Raising a lower bound with T1 and T2 operators, a few at a time: one O–H σ bond and one O–O σ bond of hydrogen peroxide

Hydrogen peroxide (H₂O₂, SMILES OO, with its heavy atoms numbered from the left). Bond lengths in Å: O1–O2 1.42; O1–H3 0.96. We keep 4 electrons in 4 delocalized RHF/cc-pVDZ orbitals, named by their main parts, and freeze the other 14. Filled in the mean field: 1 = σ(O1–H3) + σ(O1–O2), 2 = σ(O1–H3) − σ(O1–O2). Empty: 3 = σ*(O1–O2), 4 = σ*(O1–H3).

Let a_p and b_p remove an up and a down electron from orbital p, and E_pq = a_p†a_q + b_p†b_q. Then H = Σ h_pq E_pq + ½ Σ (pq|rs) (E_pq E_rs − δ_qr E_ps) is defined by these rounded integrals, with h_pq = h_qp and (pq|rs) = (qp|rs) = (rs|pq). Any others are set to zero. That can drop small repulsion integrals, apart from their mean field, which we add to h. With that and the rounding, this H is only a model of the active space. Energies are in millihartree.
h11 = −3033, h22 = −2491, h33 = −1856, h44 = −1594, h12 = −35, h13 = −281, h14 = −222, h23 = 160, h24 = −193, h34 = 30
(11|11) = 783, (11|22) = 631, (11|33) = 616, (11|44) = 623, (22|22) = 623, (22|33) = 612, (22|44) = 532, (33|33) = 691, (33|44) = 465, (44|44) = 657
(12|12) = 139, (13|13) = 109, (14|14) = 96, (23|23) = 146, (24|24) = 93, (34|34) = 33
(11|12) = 48, (11|13) = 125, (11|14) = 89, (11|23) = −61, (11|24) = 59, (11|34) = 17, (22|12) = −14, (22|13) = 42, (22|14) = 69, (22|23) = −20, (22|24) = 66, (22|34) = −34, (33|12) = −88, (33|13) = 49, (33|14) = 91, (33|23) = 30, (33|24) = 61, (33|34) = −47, (44|12) = 117, (44|13) = 70, (44|14) = 14, (44|23) = −100, (44|24) = 29, (44|34) = 26
(12|13) = 19, (12|14) = −9, (12|23) = −71, (12|24) = 6, (12|34) = 34, (13|14) = 45, (13|23) = −88, (13|24) = 47, (13|34) = 17, (14|23) = −8, (14|24) = 77, (14|34) = −17, (23|24) = −50, (23|34) = −13, (24|34) = −28

E₀ is the lowest energy of this finite-basis H for 4 electrons with total spin 0. ⟨H⟩ is linear in the moments γ_pq = ⟨E_pq⟩ and Γ(pq|rs) = ⟨E_pq E_rs⟩ − δ_qr γ_ps, the spin-free one- and two-electron reduced density matrices (RDMs). As H is real, we can take the state to be real, with γ_pq = γ_qp and Γ(pq|rs) = Γ(rs|pq) = Γ(qp|sr). Minimizing ⟨H⟩ over all values of the moments that meet a chosen set of necessary conditions is a semidefinite program, and gives a lower bound (the variational 2-RDM method, or bootstrap).

Our operators are the excitations E_pq, the triplet excitations M_pq = √6 b_p†a_q, the singlet pairs S_pq = b_q a_p + b_p a_q, the triplet pairs T_pq = √6 a_q a_p, the hole pairs S† and T†, and c_p = √2 a_p and c†. The square roots only clear fractions. Averaging a state over all directions of its spin leaves γ and Γ unchanged, so we always do so, for trial states too. Then γ and Γ determine the averages of our operators' products, through ⟨a_p†a_q⟩ = γ_pq/2, ⟨a_p†b_r†b_s a_q⟩ = [2Γ(pq|rs) + Γ(ps|rq)]/6 and ⟨a_p†a_r†a_s a_q⟩ = [Γ(pq|rs) − Γ(ps|rq)]/6, and the same with a and b exchanged.

The N-representability conditions that we impose are:
- Sum rules, two for the number of electrons and one for the total spin: Σ γ_pp = 4, Σ_r Γ(pq|rr) = 3γ_pq and Σ_r Γ(pr|rq) = 0.
- The square O†O has ⟨O†O⟩ ≥ 0 for every real combination O of the operators in a chosen basis, so that their moment matrix ⟨A†B⟩ is positive semidefinite. It has a block for each type of operator, and the constant 1 counts as type E. Complete blocks give the P (S, T), Q (S†, T†) and G (E, M) conditions.

For a cubic operator O, the three-body terms cancel in the anticommutator {O†, O} = O†O + OO†, which we take as its square. So ⟨{O†, O}⟩ ≥ 0 is one more condition on the same moments (Erdahl). Cubic operators in the basis get blocks of their own, with entries ⟨{A†, B}⟩. The blocks Ec and Ma hold the products E_pq c_r (spin 1/2) and M_pq a_r (spin 3/2), and if complete they give the T2 condition. Sc and Ta hold S_pq c_r (spin 1/2) and T_pq a_r (spin 3/2), and give T1. Not all are independent, as S_pq c_r + S_qr c_p + S_rp c_q = 0. As in the T2′ condition, block Ec can also take linear operators L′ and L″, through ⟨(O + L′)†(O + L′) + (O + L″)(O + L″)†⟩ ≥ 0.

This H is small enough to diagonalize, so we do that first. To make a trial state, we take the main kets of the exact lowest state, and optimize and round their amplitudes. This trial state, which we don't normalize, gives an upper bound. In its kets, pq creates the singlet pair a_p†b_q† + a_q†b_p†, and pp creates a_p†b_p†.
ψ = 1000|11 22⟩ − 105|11 33⟩ − 54|12 33⟩ − 51|11 44⟩ − 49|22 33⟩ + 39|12 44⟩ − 39|22 44⟩ + 31|11 34⟩ − 20|13 24⟩ − 20|22 34⟩ + 13|33 44⟩ − 5|14 22⟩ − 3|14 23⟩ + 2|14 33⟩ + 2|23 44⟩
Its energy is U ≈ −7449.164, and its correlation energy, counted from its first ket, is 53. The orbitals hold 1.98, 1.96, 0.04 and 0.02 electrons. By the gap we mean U minus the lower bound, and by a gain or loss a rise or fall of the lower bound. We also use E₀ to judge our progress and decide when to stop.

We start with every linear and quadratic operator in the basis. The bound is then −7450.453.

At each step we look for single operators or small groups that would rule out the current minimizer, and shortlist them, mainly by cheap estimates that use ψ. We try each candidate by solving again, and keep the one that raises the bound most per operator. Those that we show or work through are picked afterwards: the winner, and a sample that favours large gains and violations. Choices are made before rounding, and ties or very near ties are broken arbitrarily. Gains, losses and computed bounds follow from the rounded gaps, so a very small gain or loss shows as zero. Moments, matrix entries, weights and other diagnostics are each rounded from unrounded values, so they can disagree in the last digits, or show as zero when small. Numbers are computed in floating point unless they are called proved. Proved bounds are rounded outwards, and the windows between them come from the printed numbers, as do percentages. By the minimizer we mean the optimal moments, taken near their analytic centre if they aren't unique.

The dual solution is a certificate: it writes ⟨H⟩ as the bound plus nonnegative terms, such as weighted squares. A term's slack is its value in ψ, so the slacks add up to the gap and show where the bound, or ψ, falls short. In a tight certificate, an operator's square can therefore have a large weight only if the operator nearly annihilates ψ. A certificate's split into squares isn't unique, so squares that we quote in different places can come from different splits.

Step 1. The gap is 1.289. We try 22 candidates, and show 8.
Slack in each block or other part of the certificate, leaving out any that rounds to zero: E 0.75, M 0.32, S 0.10, S† 0.06, T 0.03, T† 0.03.
(a) The minimizer has Γ(11|33) = 0.054 (0.059 in ψ). For A = S13c2 and B = S11c4,
⟨{A†, A}⟩ = 4 − 2γ11 − 2γ22 − 2γ33 + Γ(11|22) + 2Γ(11|33) + 2Γ(13|31) + Γ(22|33) = 0.0102
⟨{A†, B}⟩ = 2Γ(13|42) = 0.0262, ⟨{B†, B}⟩ = 8 − 8γ11 − 4γ44 + 4Γ(11|11) + 4Γ(11|44) = 0.050
So O = A − 0.5B has ⟨{O†, O}⟩ = −0.0035, against 0.0024 in ψ.
Adding S11c4 and S13c2 gains 0.076, though neither helps alone.
(b) The minimizer has Γ(11|33) = 0.054 (0.059 in ψ). For A = S13c4 and B = S33c2,
⟨{A†, A}⟩ = 4 − 2γ11 − 2γ33 − 2γ44 + 2Γ(11|33) + Γ(11|44) + 2Γ(13|31) + Γ(33|44) = 0.0054
⟨{A†, B}⟩ = 2Γ(13|42) = 0.0262, ⟨{B†, B}⟩ = 8 − 4γ22 − 8γ33 + 4Γ(22|33) + 4Γ(33|33) = 0.072
So O = A − 0.3B has ⟨{O†, O}⟩ = −0.0038, against 0.00027 in ψ.
Adding S13c4 and S33c2 gains 0.296, though neither helps alone.
(c) The minimizer has Γ(22|44) = 0.0123 (0.0148 in ψ) and γ44 = 0.0196 (0.0183 in ψ). For A = S24c3 and B = S44c1,
⟨{A†, A}⟩ = 4 − 2γ22 − 2γ33 − 2γ44 + Γ(22|33) + 2Γ(22|44) + 2Γ(24|42) + Γ(33|44) = 0.0048
⟨{A†, B}⟩ = 2Γ(13|42) = 0.026, ⟨{B†, B}⟩ = 8 − 4γ11 − 8γ44 + 4Γ(11|44) + 4Γ(44|44) = 0.072
So O = A − 0.3B has ⟨{O†, O}⟩ = −0.0043, against 0.00023 in ψ.
Adding S24c3 and S44c1 gains 0.153, though neither helps alone.
Gains from other candidates: M21a2, M41a3 and M42a3 → 0.134; M21a2, M41a4 and M42a3 → 0.214; M31a3, M41a3 and M41a4 → 0.115; M31a4 and M32a3 → 0.158; M41a3 and M41a4 → 0.115.
We keep S13c4 and S33c2. Since S33c2 takes an electron from the nearly empty σ*(O1–O2), and its adjoint puts an electron into the nearly full orbital 2, both nearly annihilate ψ, and its square averages to only 0.073 there. The new certificate has S33c2 in the square of S13c4 − 0.33 S33c2, with weight 108.

Step 2. The gap is 0.993. We try 26 candidates, and show 8.
(a) The minimizer has Γ(12|12) = 0.0130 (0.0114 in ψ; coefficient 139 in ⟨H⟩, counting every term with this moment) and γ44 = 0.0193 (0.0183 in ψ). For A = S11c4, B = S12c3, C = S22c4 and D = S33c4,
⟨{A†, A}⟩ = 8 − 8γ11 − 4γ44 + 4Γ(11|11) + 4Γ(11|44) = 0.048
⟨{A†, B}⟩ = 2Γ(12|43) = −0.0291, ⟨{B†, B}⟩ = 4 − 2γ11 − 2γ22 − 2γ33 + 2Γ(11|22) + Γ(11|33) + 2Γ(12|21) + Γ(22|33) = 0.035
⟨{A†, C}⟩ = 4Γ(12|12) = 0.0521, ⟨{B†, C}⟩ = 2Γ(12|34) = 0.0088, ⟨{C†, C}⟩ = 8 − 8γ22 − 4γ44 + 4Γ(22|22) + 4Γ(22|44) = 0.105
⟨{A†, D}⟩ = 4Γ(13|13) = −0.44, ⟨{B†, D}⟩ = −2Γ(13|24) − 2Γ(14|23) = 0.08, ⟨{C†, D}⟩ = 4Γ(23|23) = −0.82, ⟨{D†, D}⟩ = 8 − 8γ33 − 4γ44 + 4Γ(33|33) + 4Γ(33|44) = 7.77
So O = A + B − 0.9C − 0.05D has ⟨{O†, O}⟩ = −0.018, against 0.0016 in ψ.
Adding S11c4, S12c3, S22c4 and S33c4 gains 0.374.
(b) The minimizer has Γ(11|33) = 0.0568 (0.0592 in ψ) and Γ(34|43) = −0.0003 (0.0020 in ψ; coefficient 33 in ⟨H⟩). For A = S34c1, B = S13c4 and C = S33c2,
⟨{A†, A}⟩ = 4 − 2γ11 − 2γ33 − 2γ44 + Γ(11|33) + Γ(11|44) + 2Γ(33|44) + 2Γ(34|43) = 0.0108
⟨{A†, B}⟩ = −2 + γ11 + γ33 + γ44 − Γ(11|33) − Γ(13|31) + Γ(14|41) − Γ(33|44) − Γ(34|43) = −0.0075, ⟨{B†, B}⟩ = 4 − 2γ11 − 2γ33 − 2γ44 + 2Γ(11|33) + Γ(11|44) + 2Γ(13|31) + Γ(33|44) = 0.0079
⟨{A†, C}⟩ = 2Γ(12|43) = −0.0291, ⟨{B†, C}⟩ = 2Γ(13|42) = 0.0239, ⟨{C†, C}⟩ = 8 − 4γ22 − 8γ33 + 4Γ(22|33) + 4Γ(33|33) = 0.072
So O = A − 0.8B + 0.6C has ⟨{O†, O}⟩ = −0.0041, against 0.0013 in ψ.
Adding S34c1 gains 0.065.
Gains from other candidates: M11a4, M12a3 and M21a3 → 0.170; M31a4 and M32a3 → 0.047; S11c3, S12c4 and S22c3 → 0.132; S14c3 → 0.065; S23c1 → 0.011; S23c4 → 0.015.
We keep S11c4, S12c3, S22c4 and S33c4. To see why S22c4 and S33c4 go together, note that (S22c4)†|11 33⟩ = (S33c4)†|11 22⟩. These kets have amplitudes −105 and 1000 in ψ, so they cancel in the adjoint of S22c4 + 0.1 S33c4. Its square averages to 0.022 in ψ, against 0.11 for S22c4 alone. The new certificate has S33c4 in the square of S12c3 + 0.88 S11c4 − 0.8 S22c4 − 0.05 S33c4 + …, with weight 38.

Step 3. The gap is 0.619. We try 24 candidates.
Slack by part: E 0.38, M 0.04, S 0.02, S† 0.04, T 0.03, T† 0.03, Sc 0.08.
As a check, we then solve for each operator not yet in block Ma, with these gains: M11a2 → 0.000; M11a3 → 0.000; M11a4 → 0.000; M12a3 → 0.000; M12a4 → 0.000; M13a4 → 0.000; M21a2 → 0.001; M21a3 → 0.000; M21a4 → 0.000; M22a3 → 0.000; M22a4 → 0.000; M23a4 → 0.000; M31a2 → 0.000; M31a3 → 0.000; M31a4 → 0.000; M32a3 → 0.000; M32a4 → 0.000; M33a4 → 0.000; M41a2 → 0.000; M41a3 → 0.000; M41a4 → 0.000; M42a3 → 0.000; M42a4 → 0.000; M43a4 → 0.000.
And for each not yet in block Sc: S11c2 → 0.009; S11c3 → 0.029; S12c4 → 0.075; S13c2 → 0.062; S14c2 → 0.057; S14c3 → 0.006; S22c1 → 0.019; S22c3 → 0.014; S23c1 → 0.062; S23c4 → 0.059; S24c1 → 0.038; S24c3 → 0.021; S33c1 → 0.036; S34c1 → 0.006; S34c2 → 0.027; S44c1 → 0.028; S44c2 → 0.010; S44c3 → 0.006.
The best of these is also the best of our candidates. We keep S12c4. Since S12c4 takes an electron from the nearly empty σ*(O1–H3), and its adjoint puts an electron into the nearly full orbital 1, both nearly annihilate ψ, and its square averages to only 0.037 there. The new certificate has S12c4 in the square of S12c4 + 0.66 S11c4 + 0.45 S12c3 + 0.09 S13c4 + …, with weight 65, and its cross terms with S12c4 supply 23 of the coefficient 38 of Γ(12|31) in ⟨H⟩.

Step 4. The gap is 0.544. We try 23 candidates, and show 10.
(a) The minimizer has Γ(33|44) = 0.008 (0.005 in ψ) and Γ(44|44) = 0.0152 (0.0142 in ψ). For A = M43a4, B = M33a4 and C = M21a4,
⟨{A†, A}⟩ = 3γ44 − Γ(33|44) − 2Γ(34|43) − 3Γ(44|44) = 0.0016
⟨{A†, B}⟩ = 3γ34 − 3Γ(33|34) − 3Γ(34|44) = 0.0008, ⟨{B†, B}⟩ = 3γ33 − 3Γ(33|33) − Γ(33|44) − 2Γ(34|43) = 0.002
⟨{A†, C}⟩ = −Γ(12|43) − 2Γ(13|42) = −0.0109, ⟨{B†, C}⟩ = −Γ(12|33) − 2Γ(13|32) = 0.006, ⟨{C†, C}⟩ = 3γ22 − 2Γ(11|22) + Γ(11|44) − Γ(12|21) − Γ(14|41) − 2Γ(22|44) − Γ(24|42) = 0.038
So O = A − 0.6B + 0.4C has ⟨{O†, O}⟩ = −0.0042, against 0.00034 in ψ.
Adding M21a4, M33a4 and M43a4 gains 0.048, though none of them helps alone.
(b) The minimizer has γ33 = 0.0424 (0.0417 in ψ) and Γ(22|33) = 0.0217 (0.0235 in ψ). For A = S12c3, B = S11c3, C = S22c4 and D = S33c4,
⟨{A†, A}⟩ = 4 − 2γ11 − 2γ22 − 2γ33 + 2Γ(11|22) + Γ(11|33) + 2Γ(12|21) + Γ(22|33) = 0.03398
⟨{A†, B}⟩ = −4γ12 + 4Γ(11|12) + 2Γ(12|33) = 0.05838, ⟨{B†, B}⟩ = 8 − 8γ11 − 4γ33 + 4Γ(11|11) + 4Γ(11|33) = 0.1051
⟨{A†, C}⟩ = 2Γ(12|34) = 0.00627, ⟨{B†, C}⟩ = 0, ⟨{C†, C}⟩ = 8 − 8γ22 − 4γ44 + 4Γ(22|22) + 4Γ(22|44) = 0.1074
⟨{A†, D}⟩ = −2Γ(13|24) − 2Γ(14|23) = 0.0850, ⟨{B†, D}⟩ = −4Γ(13|14) = 0.145, ⟨{C†, D}⟩ = 4Γ(23|23) = −0.823, ⟨{D†, D}⟩ = 8 − 8γ33 − 4γ44 + 4Γ(33|33) + 4Γ(33|44) = 7.77
So O = A − 0.5B − 0.4C − 0.04D has ⟨{O†, O}⟩ = −0.00086, against 0.0018 in ψ.
Adding S11c3 gains 0.071.
Gains from other candidates: S11c2 → 0.007; S13c2 → 0.063; S14c2 → 0.064; S22c1 → 0.017; S22c3 → 0.005; S23c1 → 0.063; S23c4 → 0.037; S24c1 → 0.064.
We keep S11c3. The new certificate has S11c3 in the square of S12c4 + 0.93 S22c4 − 0.88 S12c3 + 0.44 S11c3 + …, with weight 37, and its cross terms with S11c3 supply −56 of the coefficient −176 of Γ(12|33) in ⟨H⟩.

Step 5. The gap is 0.473. We try 22 candidates, and show 13.
(a) The minimizer has γ33 = 0.0424 (0.0417 in ψ) and Γ(22|33) = 0.0228 (0.0235 in ψ). For A = S13c2, B = S11c4 and C = S12c3,
⟨{A†, A}⟩ = 4 − 2γ11 − 2γ22 − 2γ33 + Γ(11|22) + 2Γ(11|33) + 2Γ(13|31) + Γ(22|33) = 0.01385
⟨{A†, B}⟩ = 2Γ(13|42) = 0.0246, ⟨{B†, B}⟩ = 8 − 8γ11 − 4γ44 + 4Γ(11|11) + 4Γ(11|44) = 0.049
⟨{A†, C}⟩ = −2 + γ11 + γ22 + γ33 − Γ(11|22) − Γ(11|33) − Γ(12|21) − Γ(13|31) + Γ(23|32) = −0.0208, ⟨{B†, C}⟩ = 2Γ(12|43) = −0.0280, ⟨{C†, C}⟩ = 4 − 2γ11 − 2γ22 − 2γ33 + 2Γ(11|22) + Γ(11|33) + 2Γ(12|21) + Γ(22|33) = 0.036
So O = A − 0.3B + 0.3C has ⟨{O†, O}⟩ = −0.00070, against 0.000057 in ψ.
Adding S13c2 gains 0.056.
(b) The minimizer has Γ(33|33) = 0.0384 (0.0377 in ψ) and Γ(33|44) = 0.0063 (0.0047 in ψ). For A = M33a4 and B = M11a3,
⟨{A†, A}⟩ = 3γ33 − 3Γ(33|33) − Γ(33|44) − 2Γ(34|43) = 0.0027
⟨{A†, B}⟩ = Γ(11|34) + 2Γ(13|41) = 0.0094, ⟨{B†, B}⟩ = 3γ11 − 3Γ(11|11) − Γ(11|33) − 2Γ(13|31) = 0.0254
So O = A − 0.4B has ⟨{O†, O}⟩ = −0.00076, against 0.00020 in ψ.
Adding M11a3 and M33a4 gains 0.014, though neither helps alone.
(c) The minimizer has γ44 = 0.0188 (0.0183 in ψ) and Γ(22|44) = 0.0140 (0.0148 in ψ). For A = S14c2, B = S11c4 and C = S33c4,
⟨{A†, A}⟩ = 4 − 2γ11 − 2γ22 − 2γ44 + Γ(11|22) + 2Γ(11|44) + 2Γ(14|41) + Γ(22|44) = 0.00889
⟨{A†, B}⟩ = 2γ12 − 2Γ(11|12) + 2Γ(14|42) = 0.02142, ⟨{B†, B}⟩ = 8 − 8γ11 − 4γ44 + 4Γ(11|11) + 4Γ(11|44) = 0.0494
⟨{A†, C}⟩ = −2Γ(13|23) = −0.211, ⟨{B†, C}⟩ = 4Γ(13|13) = −0.398, ⟨{C†, C}⟩ = 8 − 8γ33 − 4γ44 + 4Γ(33|33) + 4Γ(33|44) = 7.76
So O = A − 0.4B + 0.01C has ⟨{O†, O}⟩ = −0.00060, against 0.00052 in ψ.
Adding S14c2 gains 0.048.
Gains from other candidates: M21a2 and M42a4 → 0.019; S11c2 → 0.011; S22c3 → 0.009; S23c1 → 0.056; S23c4 → 0.036; S24c1 → 0.048; S33c1 → 0.015; S34c1 → 0.022; S34c2 → 0.053; S44c1 → 0.026.
We keep S13c2.

In tables, O combines the new operators, and perhaps some already in the basis, so that its square has a negative average at the minimizer.

Step 6. The gap is 0.417. We try 23 candidates, and show 6.
Slack by part: E 0.235, M 0.037, S 0.058, S† 0.017, T 0.013, T† 0.013, Sc 0.044.
Terms with most slack, taking at most one from each block: the square of E24 − 0.83 E23 + 0.82 E14 + 0.8 E13 + … with weight 145 has 0.14; the square of S34 + 0.81 S33 − 0.44 S44 + 0.38 S23 + … with weight 31 has 0.041.
add | O | ⟨{O†, O}⟩ | in ψ | gain
M11a3, M32a3, M33a4 | M33a4 − 0.4 M11a3 + 0.1 M32a3 | −0.00021 | 0.00022 | 0.015
M11a3, M33a4 | M33a4 − 0.37 M11a3 | −0.000048 | 0.00015 | 0.001
S14c2 | S13c4 − 0.9 S14c2 + 0.4 S11c4 − 0.3 S33c2 | −0.0017 | 0.00049 | 0.068
S14c3 | S12c4 + S22c4 − 0.8 S12c3 − 0.4 S14c3 + 0.3 S11c3 + 0.056 S33c4 | −0.00053 | 0.00018 | 0.028
S24c1 | S13c4 + S24c1 + 0.7 S12c4 + 0.5 S13c2 − 0.3 S33c2 | −0.0024 | 0.00021 | 0.068
S34c2 | S12c4 + S22c4 − 0.7 S12c3 + 0.3 S34c2 + 0.27 S11c3 + 0.05 S33c4 | −0.00093 | 0.00090 | 0.075
We keep S34c2.

Step 7. The gap is 0.342. We try 23 candidates.
As a check, we then solve for each operator not yet in block Sc, with these gains: S11c2 → 0.005; S14c2 → 0.045; S14c3 → 0.011; S22c1 → 0.010; S22c3 → 0.047; S23c1 → 0.000; S23c4 → 0.014; S24c1 → 0.045; S24c3 → 0.014; S33c1 → 0.019; S34c1 → 0.011; S44c1 → 0.040; S44c2 → 0.026; S44c3 → 0.038.
The best of these is also the best of our candidates. We keep S22c3.

Step 8. The gap is 0.295. We try 22 candidates, and show 9.
Terms with most slack: the square of E14 + 0.97 E24 + 0.62 E13 − 0.36 E23 + … with weight 213 has 0.11; the square of M13 − 0.79 M23 − 0.24 M44 − 0.17 M11 + … with weight 97 has 0.05.
(a) The minimizer has γ13 = 0.0021 (0.0002 in ψ; coefficient −562 in ⟨H⟩) and Γ(11|23) = −0.0019 (−0.0001 in ψ; coefficient −122 in ⟨H⟩). For A = S13c4, B = S14c2, C = S11c4 and D = S33c2,
⟨{A†, A}⟩ = 4 − 2γ11 − 2γ33 − 2γ44 + 2Γ(11|33) + Γ(11|44) + 2Γ(13|31) + Γ(33|44) = 0.0081
⟨{A†, B}⟩ = γ23 − Γ(11|23) − Γ(12|31) + Γ(24|43) = 0.00110, ⟨{B†, B}⟩ = 4 − 2γ11 − 2γ22 − 2γ44 + Γ(11|22) + 2Γ(11|44) + 2Γ(14|41) + Γ(22|44) = 0.0094
⟨{A†, C}⟩ = −4γ13 + 4Γ(11|13) + 2Γ(13|44) = −0.0002, ⟨{B†, C}⟩ = 2γ12 − 2Γ(11|12) + 2Γ(14|42) = 0.0215, ⟨{C†, C}⟩ = 8 − 8γ11 − 4γ44 + 4Γ(11|11) + 4Γ(11|44) = 0.0515
⟨{A†, D}⟩ = 2Γ(13|42) = 0.0243, ⟨{B†, D}⟩ = 4Γ(13|43) = 0.0000, ⟨{C†, D}⟩ = 0, ⟨{D†, D}⟩ = 8 − 4γ22 − 8γ33 + 4Γ(22|33) + 4Γ(33|33) = 0.075
So O = A − 0.9B + 0.4C − 0.3D has ⟨{O†, O}⟩ = −0.0015, against 0.00049 in ψ.
Adding S14c2 gains 0.058.
(b) The minimizer has Γ(23|43) = 0.0006 (−0.0007 in ψ; coefficient −26 in ⟨H⟩) and Γ(24|43) = 0.0009 (0.0005 in ψ; coefficient −56 in ⟨H⟩). For A = M32a3, B = M43a4 and C = M32a4,
⟨{A†, A}⟩ = 3γ33 − Γ(22|33) − 2Γ(23|32) − 3Γ(33|33) = 0.01302
⟨{A†, B}⟩ = Γ(23|44) + 2Γ(24|43) = 0.00123, ⟨{B†, B}⟩ = 3γ44 − Γ(33|44) − 2Γ(34|43) − 3Γ(44|44) = 0.0033
⟨{A†, C}⟩ = Γ(22|34) − Γ(23|42) − 3Γ(33|34) = 0.03506, ⟨{B†, C}⟩ = −3Γ(23|43) = −0.0018, ⟨{C†, C}⟩ = 3γ33 − 2Γ(22|33) + Γ(22|44) − Γ(23|32) − Γ(24|42) − 2Γ(33|44) − Γ(34|43) = 0.1001
So O = A − 0.5B − 0.36C has ⟨{O†, O}⟩ = −0.00030, against 0.0015 in ψ.
Adding M32a3, M32a4 and M43a4 gains 0.001.
Gains from other candidates: S11c2 → 0.003; S23c4 → 0.028; S24c1 → 0.058; S33c1 → 0.051; S34c1 → 0.036; S44c1 → 0.025; S44c2 → 0.036.
We keep S14c2. The new certificate has S14c2 in the square of S13c4 − 0.83 S14c2 + 0.58 S13c2 + 0.55 S12c3 + …, with weight 57, and its cross terms with S14c2 supply 58 of the coefficient 60 of γ34 in ⟨H⟩.

Step 9. The gap is 0.237. We try 14 candidates, and show 9.
Slack by part: E 0.105, M 0.032, S 0.055, S† 0.018, Sc 0.027.
add | O | ⟨{O†, O}⟩ | in ψ | gain
S11c2 | S12c4 + 0.9 S11c4 + 0.74 S12c3 + 0.2 S13c4 − 0.017 S33c4 + 0.007 S11c2 | −0.00020 | 0.00044 | 0.010
S22c1 | S13c2 − 0.7 S14c2 + 0.4 S12c3 + 0.06 S33c2 + 0.007 S22c1 − 0.005 S33c4 | −0.00016 | 0.00015 | 0.028
S23c4 | S23c4 − 0.6 S12c4 − 0.3 S22c4 + 0.2 S33c2 | −0.0012 | 0.0010 | 0.031
S24c3 | S24c3 + 0.9 S34c2 + 0.6 S12c4 + 0.3 S22c4 − 0.2 S33c2 | −0.0013 | 0.00092 | 0.031
S33c1 | S13c2 − 0.5 S14c2 + 0.44 S12c3 + 0.4 S33c2 − 0.3 S33c1 − 0.2 S34c2 | −0.00057 | 0.00087 | 0.038
S34c1 | S34c1 − 0.5 S11c4 + 0.44 S33c2 − 0.4 S12c4 − 0.4 S34c2 − 0.23 S11c3 | −0.00071 | 0.00085 | 0.025
S44c1 | S34c2 + 0.7 S13c2 + 0.4 S44c1 + 0.2 S11c3 + 0.2 S12c4 − 0.16 S33c2 | −0.00079 | 0.00069 | 0.025
S44c2 | S34c2 + 0.8 S14c2 − 0.6 S11c4 + 0.6 S13c2 − 0.3 S44c2 | −0.0016 | 0.0017 | 0.034
S44c3 | S11c4 − 0.96 S22c4 + 0.47 S11c3 − 0.2 S34c2 − 0.06 S33c4 − 0.032 S44c3 | −0.00025 | 0.00040 | 0.011
We keep S33c1.

Step 10. The gap is 0.199. We try 14 candidates, and show 8.
Terms with most slack: the square of E14 + 0.7 E24 + 0.62 E13 − 0.24 E23 + … with weight 278 has 0.10; the square of M13 − 0.63 M23 + 0.23 M14 − 0.14 M11 + … with weight 89 has 0.027.
The minimizer has Γ(12|12) = 0.01169 (0.01144 in ψ; coefficient 139 in ⟨H⟩) and γ33 = 0.04191 (0.04171 in ψ). For A = S22c3, B = S11c4, C = S11c3 and D = S44c3,
⟨{A†, A}⟩ = 8 − 8γ22 − 4γ33 + 4Γ(22|22) + 4Γ(22|33) = 0.05038
⟨{A†, B}⟩ = 0, ⟨{B†, B}⟩ = 8 − 8γ11 − 4γ44 + 4Γ(11|11) + 4Γ(11|44) = 0.05036
⟨{A†, C}⟩ = 4Γ(12|12) = 0.046746, ⟨{B†, C}⟩ = −4γ34 + 4Γ(11|34) = −0.051724, ⟨{C†, C}⟩ = 8 − 8γ11 − 4γ33 + 4Γ(11|11) + 4Γ(11|33) = 0.10958
⟨{A†, D}⟩ = 4Γ(24|24) = −0.4095, ⟨{B†, D}⟩ = −4Γ(13|14) = 0.1599, ⟨{C†, D}⟩ = 4Γ(14|14) = −0.3146, ⟨{D†, D}⟩ = 8 − 4γ33 − 8γ44 + 4Γ(33|44) + 4Γ(44|44) = 7.759
So O = A − 0.87B − 0.71C + 0.04D has ⟨{O†, O}⟩ = −0.00015, against 0.00012 in ψ.
Adding S44c3 gains 0.028.
Gains from other candidates: S11c2, S24c3 and S44c2 → 0.040; S14c3 → 0.015; S23c4 → 0.018; S34c1 → 0.015; S34c1 and S44c3 → 0.039; S44c1 → 0.015; S44c2 → 0.010.
We keep S44c3, which takes three electrons from σ*(O1–O2) and σ*(O1–H3).

Step 11. The gap is 0.171. We try 14 candidates, and show 6.
add | O | ⟨{O†, O}⟩ | in ψ | gain
S11c2 | S13c2 − 0.66 S14c2 + 0.32 S22c3 − 0.23 S11c4 + 0.006 S44c3 − 0.005 S11c2 | −0.000062 | 0.000047 | 0.010
S14c3 | S14c2 + 0.9 S14c3 + 0.7 S12c4 + 0.37 S22c3 + 0.3 S34c2 − 0.08 S33c1 | −0.00028 | 0.00013 | 0.011
S22c1 | (no short one found with round coefficients and a sizeable violation) | – | – | 0.015
S34c1 | S22c3 − 0.85 S11c4 + 0.8 S34c1 − 0.73 S11c3 + 0.27 S33c1 + 0.04 S44c3 | −0.00046 | 0.00064 | 0.011
S44c1 | S14c2 + S34c2 + 0.43 S44c1 − 0.3 S11c4 − 0.18 S33c2 − 0.11 S22c4 | −0.00024 | 0.00021 | 0.014
S44c2 | S13c2 + 0.5 S34c2 + 0.4 S11c3 − 0.35 S22c3 − 0.17 S44c2 − 0.02 S44c3 | −0.00018 | 0.00021 | 0.007
We keep S22c1. Note that S33c1|11 33⟩ = S22c1|11 22⟩. These kets have amplitudes −105 and 1000 in ψ, so they cancel in S33c1 + 0.1 S22c1. Its square averages to 0.046 in ψ, against 0.13 for S33c1 alone.

Step 12. The gap is 0.156. We try 13 candidates, and show 6.
add | O | ⟨{O†, O}⟩ | in ψ | gain
S14c3 | S11c4 − 0.96 S22c4 + 0.49 S11c3 + 0.4 S14c3 − 0.06 S33c4 − 0.033 S44c3 | −0.00019 | 0.00018 | 0.009
S23c4 | S22c3 − 0.9 S23c4 + 0.8 S12c4 − 0.5 S13c4 − 0.37 S11c3 + 0.026 S44c3 | −0.00027 | 0.00036 | 0.011
S24c3, S44c1 | S24c3 − 0.9 S14c2 + 0.5 S22c3 − 0.4 S44c1 − 0.3 S11c3 + 0.02 S44c3 | −0.00087 | 0.00028 | 0.023
S24c3, S44c2 | S22c3 + 0.8 S12c4 + 0.6 S24c3 − 0.38 S11c3 + 0.14 S44c2 + 0.026 S44c3 | −0.00038 | 0.00070 | 0.020
S44c1 | S14c2 + S34c2 + 0.43 S44c1 − 0.3 S11c4 − 0.18 S33c2 − 0.11 S22c4 | −0.00016 | 0.00021 | 0.016
S44c2 | S13c2 + 0.45 S34c2 + 0.4 S11c3 − 0.34 S22c3 − 0.15 S44c2 − 0.02 S44c3 | −0.00012 | 0.00014 | 0.012
We keep S44c1. The new certificate has S44c1 in the square of S14c2 + 0.96 S12c4 − 0.72 S13c4 + 0.22 S44c1 + …, with weight 41, and its cross terms with S44c1 supply 26 of the coefficient 34 of Γ(11|34) in ⟨H⟩.

Step 13. The gap is 0.140. We try 7 candidates, and show 3.
Terms with most slack: the square of E14 + 0.87 E13 + 0.75 E24 − 0.39 E23 + … with weight 137 has 0.067; the square of S12† − 0.63 S22† − 0.47 S11† − 0.14 S33† + … with weight 195 has 0.015.
add | O | ⟨{O†, O}⟩ | in ψ | gain
S11c2 | (no short one found with round coefficients and a sizeable violation) | – | – | 0.007
S23c4 | S22c3 − S23c4 − 0.92 S11c4 − 0.74 S11c3 − 0.16 S33c2 + 0.04 S44c3 | −0.00019 | 0.00037 | 0.007
S24c3 | S24c3 + 0.7 S22c3 − 0.6 S11c4 − 0.5 S11c3 − 0.34 S44c1 + 0.024 S44c3 | −0.00036 | 0.00032 | 0.007
We keep S11c2.

Step 14. The gap is 0.133. We try 5 candidates, and show 2.
add | O | ⟨{O†, O}⟩ | in ψ | gain
S23c4 | (no short one found with round coefficients and a sizeable violation) | – | – | 0.004
S24c3 | S24c3 + 0.8 S22c3 − 0.7 S11c4 − 0.59 S11c3 − 0.34 S44c1 + 0.03 S44c3 | −0.00020 | 0.00022 | 0.004
We keep S23c4.

Step 15. The gap is 0.129. We try 4 candidates, and show 1.
Slack by part: E 0.066, M 0.006, S 0.011, S† 0.025, Sc 0.021.
add | O | ⟨{O†, O}⟩ | in ψ | gain
S14c3, S44c2 | (no short one found with round coefficients and a sizeable violation) | – | – | 0.006
We keep S14c3 and S44c2. The new certificate has S44c2 in the square of S44c1 − 0.74 S13c4 + 0.71 S44c2 + 0.67 S14c3 + …, with weight 47.

With 20 operators added, the bound is −7449.287 and the gap is 0.123. We stop here, because we find no single operator or small group that rules out the minimizer. Adding many operators at once and pruning them gives no useful small group either.

Gains from completing one block: Ec → 0.095; Ma → 0.000; Sc → 0.000; Ta → 0.000.
Completing every cubic block would leave a gap of 0.028.

A cheaper search takes the candidate with the highest score per operator at each step, without trying the others. Let −v be the lowest eigenvalue that the candidate's block would have at the minimizer, and s the average in ψ of that eigenvector's square. To offset the factors √6, we divide the violations in blocks Ma and Ta by 1.5 before comparing them. From the same start, each score picks up to 13 operators, and stops sooner if it finds no candidate that fits. These are its picks, and the gap after each:
By the violation v: S24c3 and S44c1 → 1.136; S11c3, S12c4 and S22c3 → 0.948; S44c3 → 0.765; S12c3 → 0.541; S22c4 and S33c4 → 0.428; S14c3 → 0.380; S34c2 → 0.340; S13c4 → 0.281; S23c1 → 0.213.
By the relative violation v/(v + s): S24c3 and S44c1 → 1.136; S13c4 → 1.114; S33c2 → 0.953; S34c2 → 0.794; S12c3 → 0.785; S11c3 → 0.764; S44c3 → 0.687; S14c3 → 0.646; S22c1 → 0.583; S33c1 → 0.418; S44c2 → 0.338; S11c2 → 0.313.
By their product v²/(v + s): S24c3 and S44c1 → 1.136; S11c3, S12c4 and S22c3 → 0.948; S44c3 → 0.765; S12c3 → 0.541; S22c4 and S33c4 → 0.428; S14c3 → 0.380; S34c2 → 0.340; S13c4 → 0.281; S23c1 → 0.213.
The search above left 0.199 after 13 operators.

The sum-of-squares certificate for the conditions that we chose, rounded to rational numbers and verified in exact arithmetic, proves E₀ ≥ −7449.288. These are some of its main squares:
weight | operator | slack
449 | S12† − 0.24 S22† + 0.14 S11† − 0.07 S33† + … | 0.015
220 | S11† + 0.55 S22† + 0.12 S13† + 0.11 S33† + … | 0.013
167 | S13c2 − 0.49 S14c2 + 0.42 S12c3 + 0.42 S22c4 + … | 0.005
149 | S14c3 + 0.81 S23c4 + 0.63 S34c2 + 0.45 S13c4 + … | 0.009
67 | S14c2 + 0.9 S12c4 − 0.65 S13c4 + 0.51 S11c3 + … | 0.006
33 | S13c4 − 0.84 S44c1 − 0.69 S44c2 + 0.43 S23c4 + … | 0.002
Note that S11†|22 33⟩ = S33†|11 22⟩. These kets have amplitudes −49 and 1000 in ψ, so they cancel in S11† + 0.049 S33†. Its square averages to 0.010 in ψ, against 0.019 for S11† alone.

With the trial state, we have proved −7449.288 ≤ E₀ ≤ −7449.164, a window of 0.124, or 0.23% of ψ's correlation energy. Our earlier diagonalization gave E₀ ≈ −7449.192, so the lower bound is off by 0.096 and the upper by 0.028.